Inner projections for two electrons on a 4-sphere

Two electrons on the surface of a 4-sphere in ℝ⁵ have H = −½(∇₁² + ∇₂²) + V, with V = 2/r along the chord r, for unit radius. For a radius of 2 bohr the energy is E/4 hartree. E is the second level of symmetry ¹Fᵉ, whose states are functions of r times (ζ₁z₂ − ζ₂z₁)(ζ₁² − ζ₂²), with ζ = x + iy.

Bounds are rounded outwards (lower ones down, upper ones up). Gaps come from the printed numbers.

Write the state as f(r) times the free state with orbital momenta 1 and 3. On f, H = 11 + K + V, and means ⟨…⟩ have the weight r⁷(4 − r²)³ on [0, 2]. Here Krᵏ = ¼k(k + 14) rᵏ − k(k + 6) rᵏ⁻², so Kr = −7/r + (15/4)r and Kr² = −16 + 8r². Its levels are 0, 8, 18, 30, … ⟨Krᵏ⟩ = 0 and ⟨r⟩ = 1792/1287 give ⟨r⁻¹⟩ = 320/429, ⟨r²⟩ = 2, ⟨r³⟩ = 7168/2431, ⟨r⁴⟩ = 40/9 and ⟨r⁵⟩ = 28672/4199.

Schwarz's inequality gives V ≥ |g⟩⟨g|/⟨g²/V⟩ for any g. Choosing g = (K − ε)f makes this weaker repulsion solvable: it lifts as many of K's levels above ε as the quadratic form G = ⟨fg⟩ + ⟨g²/V⟩ has negative directions. Try f = 1 − (1/2)r², with Kf = 8 − 4r² and 1/V = r/2:
⟨f²⟩ = ⟨1 − r² + (1/4)r⁴⟩ = 1 − 2 + 10/9 = 1/9
⟨rf²⟩ = ⟨r − r³ + (1/4)r⁵⟩ = 1792/1287 − 7168/2431 + 7168/4199 = 62720/415701.
So G = (31360/415701)(ε − 8)² − (1/9)(ε − 8), negative from 8.000 to 9.473. Hence E − 11 ≥ 9.472.

At ε = 9.618, one of two levels must be lifted:
f = 1 + 0.6464r − 0.9416r²
g = −4.5248/r + 5.4476 − 3.7930752r + 1.5235088r²
⟨fg⟩ ≈ ⟨−4.5248/r + 2.5227693 + 3.9888051r − 6.0577952r² + 4.5563557r³ − 1.4345359r⁴⟩ ≈ −0.354941
⟨g²/V⟩ ≈ ⟨10.236908/r − 24.6493 + 32.00108r − 27.556729r² + 15.493176r³ − 5.7787834r⁴ + 1.1605395r⁵⟩ ≈ 0.354903.
G ≈ −0.000038 < 0, so E − 11 ≥ 9.618. Bazley's projection on 2, 3, 4, 8 and 16 of K's eigenfunctions gives 9.530, 9.606, 9.6180, 9.62231 and 9.6224509.

Building f from the first n of 1, r, r², …, with Rayleigh–Ritz in the same, encloses E − 11. Gaps are relative to V's shift of this level, about 1.62.
n | lower | upper | gap | time
3 | 9.6181 | 9.6229 | 0.30% | 10 ms
4 | 9.622440 | 9.622455 | 0.00093% | 10 ms
6 | 9.6224537952 | 9.6224537974 | 1.4×10⁻⁷% | 20 ms
So 20.6224537952 ≤ E ≤ 20.6224537974.